Certified correlations of a spin-½ Heisenberg strip with four sites, one square and two hexagons per cell

Each cell n ∈ ℤ has spins aₙ, bₙ, cₙ and dₙ of length ½ (ħ = 1), and

H = Σₙ [aₙ·bₙ + aₙ·cₙ + bₙ·bₙ₊₁ + cₙ·dₙ + cₙ·cₙ₊₁ + dₙ·aₙ₊₁].

Bound the mean of O = bₙ·cₙ, averaged over n, in every ground state, and then other correlations.

Bounds, including those on probabilities, are rounded outwards (lower ones down, upper ones up). Widths and probabilities come from the printed bounds.

The spectrum of O runs from −0.75 to 0.25. A matrix-product state of bond dimension χ = 48 has energy at most U = −2.2098 per cell. A ground state of H is a trial state for H + tΣₙO, so if that operator's energy is at least L(t), then t⟨O⟩ ≥ L(t) − U.

For t = 2, that operator is the sum of the translates of

K = a₂·b₂ + a₂·c₂ + b₁·b₂ + c₁·d₁ + c₁·c₂ + d₁·a₂ + b₁·c₁ + b₂·c₂.

The sectors of K begin at −3 for total spin 0, −2.111 for 1, −0.5 for 2 and 2 for 3. So ⟨O⟩ ≥ (−3 + 2.2098)/2 ≥ −0.396.

Averaged over translations, any state's density matrix on the consecutive sites a₁, b₁, c₁, d₁, a₂, b₂, c₂, d₂, a₃, b₃, c₃ (written a₁…c₃) has equal marginals on its first and last seven spins. Minimizing the energy over all such matrices, at round values of t picked with hindsight from the optimization below, gives:

t | L(t) | ⟨O⟩
−10 | −4.672 | ≤ 0.247
−5 | −3.439 | ≤ 0.246
−2 | −2.720 | ≤ 0.256
0.5 | −2.225 | ≥ −0.031
1 | −2.228 | ≥ −0.019
2 | −2.620 | ≥ −0.206

With t optimized for each side, and shown rounded, the interval closes as follows. Each row rests on separate certificates, which are not printed. At infinite t, H drops out, which leaves a bound on O alone, such as an end of its spectrum. Widths are fractions of the operator's spectral range.

best cluster tried of each length, by L(0) | L(0) | best t (lower, upper) | ⟨O⟩ | width | time
b₁…c₂ | −2.837 | 2.194, −∞ | −0.393 to 0.25 | 64% | 0.08 s
b₁…d₂ | −2.652 | 1.7496, −∞ | −0.334 to 0.25 | 58% | 0.09 s
a₁…d₂ | −2.652 | 1.75, −∞ | −0.334 to 0.25 | 58% | 0.1 s
b₁…b₃ | −2.446 | 1.3198, −∞ | −0.175 to 0.25 | 43% | 0.3 s
b₁…c₃ | −2.301 | 0.787, −6.6 | −0.013 to 0.247 | 26% | 0.8 s
a₁…c₃ | −2.295 | 0.767, −6.1 | −0.003 to 0.246 | 25% | 3 s

Without any U, a₁…c₃ allows −0.75 to 0.25; with U = −1.49999 (χ = 1), −0.560 to 0.25; with U = −1.959 (χ = 2), −0.259 to 0.25; with U = −2.116 (χ = 4), −0.111 to 0.25; with U = −2.186 (χ = 8), −0.032 to 0.249.

The same method bounds other means. The last two columns, from the density matrix that gives L(0) and from the trial state, are uncertified.

operator | spectral range | proved on a₁…c₃ | width | at L(0) | trial state
aₙ·bₙ | 1 | −0.538 to −0.085 | 45% | −0.326 | −0.358
aₙ·cₙ | 1 | −0.497 to −0.161 | 34% | −0.334 | −0.323
bₙ·bₙ₊₁ | 1 | −0.494 to −0.260 | 23% | −0.416 | −0.361
cₙ·dₙ | 1 | −0.572 to −0.212 | 36% | −0.402 | −0.414
cₙ·cₙ₊₁ | 1 | −0.448 to −0.171 | 28% | −0.336 | −0.295
dₙ·aₙ₊₁ | 1 | −0.640 to −0.282 | 36% | −0.481 | −0.459
bₙ·cₙ | 1 | −0.003 to 0.246 | 25% | 0.171 | 0.185
bₙ·dₙ | 1 | −0.369 to −0.005 | 36% | −0.189 | −0.194
cₙ·aₙ₊₁ | 1 | 0.139 to 0.25 | 11% | 0.223 | 0.213

These averages over n have consequences. The spins bₙ and bₙ₊₁ are entangled for at least some n, as −0.26 < −0.25, the limit for separable states, and form a singlet with mean probability 51.0 to 74.4%. The spins dₙ and aₙ₊₁ are entangled for at least some n, as −0.282 < −0.25, and form a singlet with mean probability 53.2 to 89.0%. The sign of ⟨bₙ·cₙ⟩ stays open.